Two-electron density-matrix bounds for CSC⁻, (13e, 11o)

The model geometry is linear, with these bond lengths in Å: each C–S 1.61. H is the Coulomb Hamiltonian of 13 electrons in the 11 natural orbitals of a ²B₂g CASSCF/cc-pVDZ solution, with 8 inner orbitals (4 ag, 2 b₁u, 1 b₂u, 1 b₃u) kept full. This finite model is defined by its integrals in double precision, and its lower bounds say nothing about the continuum.

Orbitals (D2h labels; main atomic weights):
1 (b₁u): σ(C–S); C 2s 70%, S 3p 30%
2 (b₂u): π(C–S); S 3p 72%, C 2p 28%
3 (ag): σ*(C–S); C 2s 46%, S 3s 27%
4 (b₃u): π(C–S); S 3p 73%, C 2p 27%
5 (b₁u): σ(C–S); C 2p 66%, S 3p 23%
6 (b₃g): nonbonding π; C 2p 95%
7 (b₂g): nonbonding π; C 2p 96%
8 (b₂u): π*(C–S); C 2p 72%, S 3p 28%
9 (b₃u): π*(C–S); C 2p 73%, S 3p 27%
10 (ag): σ*(C–S); C 2p 62%, S 3s 27%
11 (b₁u): σ*(C–S); S 3p 38%, C 2p 33%

The determinant Φ with occupations |22222210000⟩ and unpaired spins up lies at −472.9430 hartree. E is H's lowest doublet eigenvalue, in millihartree (mEh) from there, and −E will be called the correlation energy. How closely does each positivity condition bound E, and what does it forbid?

Energy bounds are rounded outwards (lower ones down, upper ones up). The gaps and percentages that follow come from the printed numbers, and are rounded down where marked ≥.

⟨H⟩ is linear in the one- and two-electron density matrices (the moments), so its minimum under conditions that every state obeys is a lower bound, here certified in interval arithmetic. The minimizing moments are called the optimum. With annihilators a, occupations n = a†a and their total N, ⟨B†B⟩ ≥ 0 for any linear combination B of monomials aa (D), a†a† (Q) or a†a (G). For aaa (T1) or a†aa (T2), the three-electron terms cancel in ⟨B†B + BB†⟩ ≥ 0. With S_z = S = 1/2, the sum rules are ⟨X(N↑ − 7)⟩ = ⟨X(N↓ − 6)⟩ = ⟨XS₊⟩ = 0 for X = 1 or a†a. They fix 21 ↑↑, 42 ↑↓ and 15 ↓↓ electron pairs, and 6, 20 and 10 hole pairs. The 1,551 distinct moments fill blocks of these sizes.
operators | Ag | B₁g | B₂g | B₃g | Au | B₁u | B₂u | B₃u
D, Q, ΔS_z = 0 | 23 | 10 | 16 | 16 | 8 | 20 | 14 | 14
D, Q, ΔS_z = ±1 | 6 | 5 | 8 | 8 | 4 | 10 | 7 | 7
G, ΔS_z = 0 | 46 | 20 | 32 | 32 | 16 | 40 | 28 | 28
G, ΔS_z = ±1 | 23 | 10 | 16 | 16 | 8 | 20 | 14 | 14
T1, ΔS_z = ±1/2 | 86 | 66 | 76 | 76 | 69 | 84 | 74 | 74
T1, ΔS_z = ±3/2 | 22 | 22 | 22 | 22 | 23 | 18 | 18 | 18
T2, ΔS_z = ±1/2 | 280 | 198 | 239 | 239 | 207 | 285 | 244 | 244
T2, ΔS_z = ±3/2 | 86 | 66 | 76 | 76 | 69 | 84 | 74 | 74

H couples Φ by V = 132 mEh to a function with occupations |22222012000⟩ that lies Δ = 424 above it, so those two alone reach about Δ/2 − √(V² + Δ²/4) = −38. Full CI (9,520 ²B₂g functions) gives a state Ψ with the leading weights |22222210000⟩ 0.845, |22222012000⟩ 0.025, |22222101100⟩ 0.019, |22221111010⟩ 0.017, |22212210100⟩ 0.014, |22221200110⟩ 0.0089 and occupations 1.990, 1.979, 1.972, 1.948, 1.936, 1.886, 0.981, 0.136, 0.085, 0.072, 0.013. Another doublet lies only about 1.7 mEh higher, so an optimum may resemble a mixture of states more than Ψ. Ψ proves E ≤ −181.81 and is numerically exact, so a lower bound's gap to that is its own slack. Among cheaper upper bounds, CISD (132 functions) gives −154, CISDT (833 functions) gives −169.0 and CISDTQ (2,932 functions) gives −180.13, with excitations counted by orbital occupations.

In the ladder, Pauli caps each spin orbital at one electron. An eigenvalue is the least value of a condition's mean square over B with coefficients of norm 1, and the last column has those below −10⁻⁵ of the next two conditions, at each optimum.
conditions | E ≥ | gap | gap over −E | seconds | eigenvalues
D | −9368 | 9186.19 | 5053% | 1.2 | Q −5.4, G −35
D+Pauli | −8576 | 8394.19 | 4617% | 1.1 | Q −1.0, G −10
DQ | −2291 | 2109.19 | 1160% | 1.2 | G −2.8, T1 −0.49
DG | −270.2 | 88.39 | 49% | 1.5 | Q −0.10, T1 −0.098
DQG | −228.9 | 47.09 | 26% | 1.6 | T1 −0.028, T2 −0.037
DQG+T1 | −212.5 | 30.69 | 17% | 3.7 | T2 −0.015
DQG+T2 | −185.27 | 3.46 | 1.9% | 29 | T1 −0.0028
DQG+T1+T2 | −185.24 | 3.43 | 1.9% | 30 | –

D alone lets orbital 5 [σ(C–S)] hold 6.10 electrons, and Pauli closes 8.6% of the D gap.

The D+Pauli optimum violates Q, for example on orbitals 3, 10 [σ*(C–S)]. For B = a†₃↑a†₁₀↑, B†B = (1−n₃↑)(1−n₁₀↑) = 1 − n₃↑ − n₁₀↑ + n₃↑n₁₀↑ has the mean 0.007 in Ψ, but −0.994 in that optimum. In all, Q closes 75% of the D+Pauli gap. Imposing this inequality alone gives E ≥ −8558, or 0.3% of the gain from Q. All of Q on these 2 orbitals gives E ≥ −8492, or 1.3% of that gain.

The DQ optimum violates G, for example on orbitals 6, 7 [nonbonding π] and 8, 9 [π*(C–S)]. Take B₁ = a†₇↑a₉↓ and B₂ = a†₆↑a₈↓.
rounded mean of | Ψ | DQ
B₁†B₁ = (1−n₇↑)n₉↓ = n₉↓ − n₇↑n₉↓ | 0.002 | 0.008
B₂†B₂ = (1−n₆↑)n₈↓ = n₈↓ − n₆↑n₈↓ | 0.033 | 0.002
B₁†B₂ = a†₉↓a₇↑a†₆↑a₈↓ = −a†₆↑a†₉↓a₈↓a₇↑ | 0.006 | 0.778
In the last column the cross term's size exceeds the Cauchy–Schwarz limit √(0.008×0.002) = 0.004. For B = B₁ − B₂, ⟨B†B⟩ = 0.008 + 0.002 − 2×0.778 = −1.546, against 0.023 in Ψ. In all, G closes 98% of the DQ gap. Imposing this 2×2 block alone gives E ≥ −2287, or 0.2% of the gain from G. All of G on these 4 orbitals gives E ≥ −2253, or 1.8% of that gain.

The DG optimum violates Q, for example on orbitals 6, 7 [nonbonding π]. For B = a†₆↑a†₇↑, B†B = (1−n₆↑)(1−n₇↑) = 1 − n₆↑ − n₇↑ + n₆↑n₇↑ has the mean 0.011 in Ψ, but −0.015 in that optimum. In all, Q closes 47% of the DG gap. Imposing this inequality alone gains next to nothing. All of Q on these 2 orbitals gives E ≥ −270.0, or 0.5% of the gain from Q.

The DQG optimum violates T1, for example on orbitals 4 [π(C–S)], 7 [nonbonding π] and 9 [π*(C–S)]. For B = a₉↓a₇↓a₄↓ (braces are anticommutators), {B†, B} = n₄↓n₇↓n₉↓ + (1−n₄↓)(1−n₇↓)(1−n₉↓) = 1 − n₄↓ − n₇↓ − n₉↓ + n₄↓n₇↓ + n₄↓n₉↓ + n₇↓n₉↓ has the mean 0.002 in Ψ, but −0.023 in that optimum. In all, T1 closes 35% of the DQG gap. Imposing this inequality alone gives E ≥ −228.4, or 3.0% of the gain from T1. All of T1 on these 3 orbitals gives E ≥ −227.9, or 6.1% of that gain.

The DQG optimum violates T2, for example on orbitals 6, 7 [nonbonding π] and 8 [π*(C–S)]. For B = a†₇↓a₈↑a₆↑, {B†, B} = n₆↑(1−n₇↓)n₈↑ + (1−n₆↑)n₇↓(1−n₈↑) = n₇↓ − n₆↑n₇↓ + n₆↑n₈↑ − n₇↓n₈↑ has the mean 0.013 in Ψ, but −0.023 in that optimum. In all, T2 closes 93% of the DQG gap. Imposing this inequality alone gains next to nothing. All of T2 on these 3 orbitals gives E ≥ −228.7, or 0.5% of the gain from T2.

The DQG+T1 optimum violates T2, for example on orbitals 1 [σ(C–S)], 2 [π(C–S)] and 3 [σ*(C–S)]. Take B₁ = a†₃↑a₂↓a₁↓ and B₂ = a†₁↑a₃↓a₂↓.
rounded mean of | Ψ | DQG+T1
{B₁†, B₁} = n₁↓n₂↓(1−n₃↑) + (1−n₁↓)(1−n₂↓)n₃↑ = n₃↑ + n₁↓n₂↓ − n₁↓n₃↑ − n₂↓n₃↑ | 0.0103 | 0.0103
{B₂†, B₂} = (1−n₁↑)n₂↓n₃↓ + n₁↑(1−n₂↓)(1−n₃↓) | 0.0031 | 0.0019
{B₁†, B₂} = [n₂↓ + (1−n₂↓)]a†₁↑a†₁↓a₃↓a₃↑ = a†₁↑a†₁↓a₃↓a₃↑ | 0.0028 | 0.0056
In the last column the cross term's size exceeds the Cauchy–Schwarz limit √(0.0103×0.0019) = 0.0044. For B = B₁ − 2B₂, ⟨B†B + BB†⟩ = 0.0103 + 4×0.0019 − 4×0.0056 = −0.0045, against 0.0115 in Ψ. In all, T2 closes 89% of the DQG+T1 gap. Imposing this 2×2 block alone gains next to nothing. All of T2 on these 3 orbitals gains next to nothing.

The optima's moments, here and above, are uncertified. In this selection, n with no arrow counts both spins, and S is an orbital's spin.
rounded mean of | Ψ | DQG+T1+T2 | DQG+T1 | DQG | DQ
n₁ | 1.990 | 1.989 | 1.980 | 1.976 | 1.533
n₂ | 1.979 | 1.968 | 1.954 | 1.950 | 1.617
n₃ | 1.972 | 1.969 | 1.961 | 1.949 | 1.257
n₄ | 1.948 | 1.952 | 1.949 | 1.946 | 1.597
n₅ | 1.936 | 1.932 | 1.921 | 1.924 | 1.099
n₆ | 1.886 | 1.638 | 1.485 | 1.449 | 1.035
n₇ | 0.981 | 1.221 | 1.368 | 1.408 | 1.029
n₈ | 0.136 | 0.131 | 0.136 | 0.139 | 1.080
n₉ | 0.085 | 0.108 | 0.131 | 0.142 | 1.070
n₁₀ | 0.072 | 0.077 | 0.096 | 0.091 | 1.066
n₁₁ | 0.013 | 0.014 | 0.019 | 0.025 | 0.617
a†₈↑a†₈↓a₆↓a₆↑ | −0.164 | −0.124 | −0.111 | −0.113 | −0.048
a†₁₀↑a†₁₀↓a₅↓a₅↑ | −0.084 | −0.086 | −0.096 | −0.100 | −0.358
a†₉↑a†₉↓a₄↓a₄↑ | −0.064 | −0.061 | −0.077 | −0.075 | 0.005
S₆·S₈ | −0.031 | −0.022 | −0.018 | −0.012 | 0.602
S₅·S₁₀ | −0.025 | −0.024 | −0.024 | −0.026 | 0.154

So −185.24 ≤ E ≤ −181.81. CISD provably holds at least 154/228.9 ≥ 67.2% of the correlation energy by DQG, and 154/185.24 ≥ 83.1% by DQG+T1+T2.